Barta bounds for the 3dδ level of ClH¹⁷⁺ at R = 0.25

An electron in ℝ³ has H = −½Δ − 17/r_A − 1/r_B in atomic units, with A and B fixed 0.25 apart. With ξ = (r_A+r_B)/0.25 and η = (r_B−r_A)/0.25, 3dδ is ρ²e^(2iφ)f(ξ)g(η), in cylindrical ρ and φ, where f has no node and g has no node. We enclose its energy E without any integral.

Bounds are rounded outwards (lower ones down, upper ones up). Gaps come from the printed bounds.

The atomic ψ = ρ²e^(2iφ)exp(−(17/3)r_A) has Hψ/ψ = −289/18 − 1/r_B, which has no floor. With both cusps, ρ²e^(2iφ)exp(−(17/3)r_A − (1/3)r_B) has Hψ/ψ = −145/9 − (17/9)cos θ, where AB subtends θ at the electron, so −18 ≤ E ≤ −128/9.

For E = −32p², 2r_Ar_B(H−E) acts on fg as the sum of
X = −(ξ²−1)∂² − 6ξ∂ + p²(ξ²−1) − 4.5ξ and Y = −(1−η²)∂² + 6η∂ + p²(1−η²) − 4η.
X's lowest eigenvalue α and Y's lowest β grow with p and cancel at 3dδ, so α + β ≥ 0 at some p proves E ≥ −32p². By Barta's inequality they lie within the ranges of Xf/f and Yg/g for positive trial functions.

From below, take p = 0.755, t = (ξ−1)/(ξ+1) in [0,1), and f = (ξ+1)^(−0.01) e^(−0.755ξ). Then Xf/f has the term (1.51×2.99 − 4.5)ξ ≥ 0.0149, and the rest is 0.045 + 0.020t, which runs from 0.045 at t = 0 to 0.065 at 1. Adding the ξ term's 0.0149, α ≥ 0.06.
Put g = exp(∫v dη) with v = 0.67. Then Yg/g = 0.570 − 4η − 0.570η² − (1−η²)(0.449) + 6η(0.67)
= 0.121 + 0.02η − 0.121η²,
whose turning and end values are −0.020 at η = −1, 0.122 at 0.08 and 0.020 at 1. So β ≥ −0.02, α + β ≥ 0.04, and E ≥ −32(0.755)² ≥ −18.25. Here and below, coefficients are shown rounded, but each step and value uses the exact ones.

From above, take p = 0.742, and f = (ξ+1)^(0.03) e^(−0.742ξ). Then Xf/f has the term (1.484×3.03 − 4.5)ξ ≤ −0.00348, and the rest is −0.1345 − 0.0609t, which runs from −0.1345 at t = 0 to −0.1954 at 1. Adding the ξ term's −0.00348, α ≤ −0.138.
Put g = exp(∫v dη) with v = 0.67. Then Yg/g = 0.5506 − 4η − 0.5506η² − (1−η²)(0.4489) + 6η(0.67)
= 0.1017 + 0.02η − 0.1017η²,
whose turning and end values are −0.0200 at η = −1, 0.1026 at 0.10 and 0.0200 at 1. So β ≤ 0.103, α + β ≤ −0.035, and E ≤ −32(0.742)² ≤ −17.61.

At p = 0.755, β's floor −0.02 becomes −4.00 without the coefficient 0.67.

Tuning p and the polynomials in the two exponents, of the listed degrees in t and η, gives these bounds on E. It starts from a fit to the finite-difference results below. The slack is how far the floors lie under α and β at the true p.
degrees | lower | upper | gap/(−E) | slack under α, β | time
0, 0 | −33.4 | −10.2 | 130% | 0.02, 4 | 2 ms
0, 1 | −18.01 | −17.72 | 1.6% | 0.02, 0.09 | 20 ms
1, 2 | −17.808 | −17.794 | 0.079% | 0.0001, 0.003 | 50 ms
1, 3 | −17.8021 | −17.7983 | 0.021% | 0.0001, 0.0003 | 50 ms
2, 4 | −17.801274 | −17.801242 | 0.00018% | <10⁻⁶, 8×10⁻⁶ | 50 ms

Finite differences, uncertified, give E ≈ −17.8013 and α = −β ≈ −0.09324.